Bounds on the magnetization of the extended Hubbard model of poly(azomethine vinylene)

An infinite chain of C3H3N units is modelled by one π orbital on each of the sites A, C, D (carbon); B (imine nitrogen). Each cell's bonds, with the far end's cell offset in brackets, are of four types:
  α: A–B, with t = 2.6
  β: C–D, with t = 2.6
  γ: B–C, with t = 2.2
  δ: D–A(1), with t = 2.2
Each site has two bonds.

  H = Σ_bonds [−t T_ij + V q_i q_j] + Σ_sites [(U/2) q_i² + ε q_i],

with T_ij = Σ_σ (c†_iσ c_jσ + h.c.) and q_i = n_i − 1. Here V = 1.5 and U = 6; ε = 0 on A, C and D; ε = −1.2 on B. Energies are in eV. There is n = 1 electron per site. Let m be twice the total Sᶻ per site, and e(m) the lowest energy per site at that m. How large can m be in a ground state, with and without a field term −b m?

Bounds are rounded outwards (lower ones down, upper ones up), and the lines' intercepts down; a tiny safety margin can shift even round values. Percentages come from the printed numbers, and the percentage of saturation is rounded up.

Lower bounds come from Anderson's argument. In a symmetry-averaged state equivalent terms have equal means, so one cell of H − μ Σ q_i − 2bSᶻ has the same mean as any cluster operator h with the same total coefficient for each type of term. That mean is at least the lowest level of h over all particle numbers, or the sum of these if several clusters share h. The coefficients are optimized on the sites A0 B0 C0 D0 (I) and C0 D0 A1 B1 (II), and then on A0 B0 C0 D0 A1 B1 C1, there with T_ij and S_i·S_j allowed on further pairs (S_i the spin at i), in 6 s a point. Sites are named by position, so B1 is site B of cell 1. Upper bounds are from matrix-product states of bond dimension up to 56. The gap between the two is given relative to the energy 2.1107 that the lowest trial state gains over uncorrelated sites, filled at random so as to minimize just the on-site terms. These have energy 0.

At m = 1/4, with sites numbered from 1 as listed, the coefficients on four sites, at μ = −0.3 and b = 1.7, round to
  h on I = −1.3 T_12 − 1.29 T_34 − 2.2 T_23 − 0.06 q_1² + 3.05 q_2² + 3.07 q_3² − 0.02 q_4² + 0.7 q_1 q_2 + 0.79 q_3 q_4 + 1.5 q_2 q_3 − 0.8 q_2 − 0.05 q_1 + 0.21 q_3 + 0.06 q_4 − 0.94 Sᶻ_1 − 2.44 Sᶻ_2 − 2.42 Sᶻ_3 − 0.95 Sᶻ_4.
  h on II = −1.3 T_34 − 1.31 T_12 − 2.2 T_23 + 3.06 q_3² − 0.05 q_4² − 0.07 q_1² + 3.02 q_2² + 0.8 q_3 q_4 + 0.71 q_1 q_2 + 1.5 q_2 q_3 − 0.1 q_4 + 0.35 q_3 + 0.09 q_1 + 0.24 q_2 − 2.46 Sᶻ_3 − 0.96 Sᶻ_4 − 0.98 Sᶻ_1 − 2.45 Sᶻ_2.
With 0, 1, 2, … electrons the lowest levels are about 9.61, 0.34, −3.51, −5.019, −5.032, −5.011, −3.61, −0.27, 8.45 on I; 8.39, −0.27, −3.62, −5.054, −5.070, −5.067, −3.54, 0.32, 9.55 on II. The proved minima give e ≥ [−5.0322 − 5.0699 + 1.7]/4 ≥ −2.1006. A separate certificate, not shown, has less rounded coefficients, and its own minima over all particle numbers give −2.0991.

At m = 5/6, the coefficients on four sites, at μ = −0.23 and b = 3.23, round to
  h on I = −2.09 T_12 − 0.5 T_34 − 2.2 T_23 + 0.53 q_1² + 3.22 q_2² + 2.49 q_3² − 0.24 q_4² + 0.26 q_1 q_2 + 1.24 q_3 q_4 + 1.5 q_2 q_3 − 0.92 q_2 + 0.19 q_1 + 0.24 q_3 − 0.03 q_4 − 2.9 Sᶻ_1 − 5.75 Sᶻ_2 − 3.6 Sᶻ_3 − 0.69 Sᶻ_4.
  h on II = −0.51 T_34 − 2.1 T_12 − 2.2 T_23 + 2.47 q_3² − 0.22 q_4² + 0.51 q_1² + 3.24 q_2² + 1.24 q_3 q_4 + 0.26 q_1 q_2 + 1.5 q_2 q_3 − 0.05 q_4 + 0.04 q_3 − 0.01 q_1 + 0.26 q_2 − 3.56 Sᶻ_3 − 0.71 Sᶻ_4 − 2.86 Sᶻ_1 − 5.77 Sᶻ_2.
The levels are about 9.52, −1.06, −5.48, −6.42, −6.473, −6.478, −5.59, −1.14, 8.48 on I; 8.76, −1.11, −5.49, −6.36, −6.450, −6.449, −5.50, −0.98, 9.24 on II. The proved minima give e ≥ [−6.4780 − 6.4501 + 3.23 × 10/3]/4 ≥ −0.5404. A separate certificate with less rounded coefficients gives −0.5384.

The table's other lower bounds, including all those on 7 sites, come from separate certificates that are not shown. Unless stated otherwise, what follows uses the better lower bound in each row. Full polarization is m = 1. Each certificate holds at every m, as a line of slope b below e(m).
m | lower bound, 4 sites | lower bound, 7 sites | upper bound | gap | the better bound's line
0 | −2.4378 | −2.1668 | −2.1107 | 2.7% | −2.1668
1/4 | −2.0991 | −1.9564 | −1.8801 | 3.6% | −2.3614 + 1.62m
1/2 | −1.6148 | −1.4458 | −1.3929 | 2.5% | −2.7623 + 2.633m
2/3 | −1.0767 | −0.9897 | −0.9617 | 1.3% | −2.8644 + 2.812m
3/4 | −0.8076 | −0.7479 | −0.7287 | 0.91% | −2.9912 + 2.991m
5/6 | −0.5384 | −0.4986 | −0.4890 | 0.45% | −2.9911 + 2.991m
The fully polarized state is a single product state, with e(1) = 0 exactly.

Without a field, no line may lie above a trial energy at the ground state's m. Here the state with m = 0 reaches −2.1107, so m ≤ (−2.1107 + 2.3614)/1.62 ≤ 0.16. That is 16% of saturation at most. By convexity and spin reversal e(0) is the minimum, so full polarization costs at least 0.0000 + 2.1107 = 2.1107 and at most 0.0000 + 2.1668 = 2.1668 eV per site. To beat the state with m = 5/6, saturation needs b ≥ (0.0000 + 0.4890)/(1/6) ≥ 2.934.

In a field, m minimizes e − bm. A line a + sm and a trial value Φ of e − bm then require a + (s − b)m ≤ Φ.
  At b = 0.6 the state with m = 0 reaches −2.1107, so m ≤ (−2.1107 + 2.3614)/(1.62 − 0.6) ≤ 0.25.
  At b = 1.2 the state with m = 1/4 reaches −2.1801, so m ≥ (−2.1801 + 2.1668)/(0 − 1.2) ≥ 0.01 and m ≤ (−2.1801 + 2.7623)/(2.633 − 1.2) ≤ 0.41.
  At b = 1.8 the state with m = 1/4 reaches −2.3301, so m ≥ (−2.3301 + 2.1668)/(0 − 1.8) ≥ 0.09 and m ≤ (−2.3301 + 2.7623)/(2.633 − 1.8) ≤ 0.52.
  At b = 2.4 the state with m = 1/2 reaches −2.5929, so m ≥ (−2.5929 + 2.3614)/(1.62 − 2.4) ≥ 0.29 and m ≤ (−2.5929 + 2.8644)/(2.812 − 2.4) ≤ 0.66.

Convexity also brackets the field that holds a given m between chords:
  m = 1/4: b ≥ (−1.9564 + 2.1107)/0.25 ≥ 0.61 and b ≤ (−1.3929 + 1.9564)/0.25 ≤ 2.26
  m = 1/2: b ≥ (−1.4458 + 1.8801)/0.25 ≥ 1.73 and b ≤ (−0.7287 + 1.4458)/0.25 ≤ 2.87
  m = 2/3: b ≥ (−0.9897 + 1.3929)/(1/6) ≥ 2.41 and b ≤ (0.0000 + 0.9897)/(1/3) ≤ 2.97
  m = 3/4: b ≥ (−0.7479 + 1.3929)/0.25 ≥ 2.58 and b ≤ (0.0000 + 0.7479)/0.25 ≤ 3.00
  m = 5/6: b ≥ (−0.4986 + 0.9617)/(1/6) ≥ 2.77 and b ≤ (0.0000 + 0.4986)/(1/6) ≤ 3.00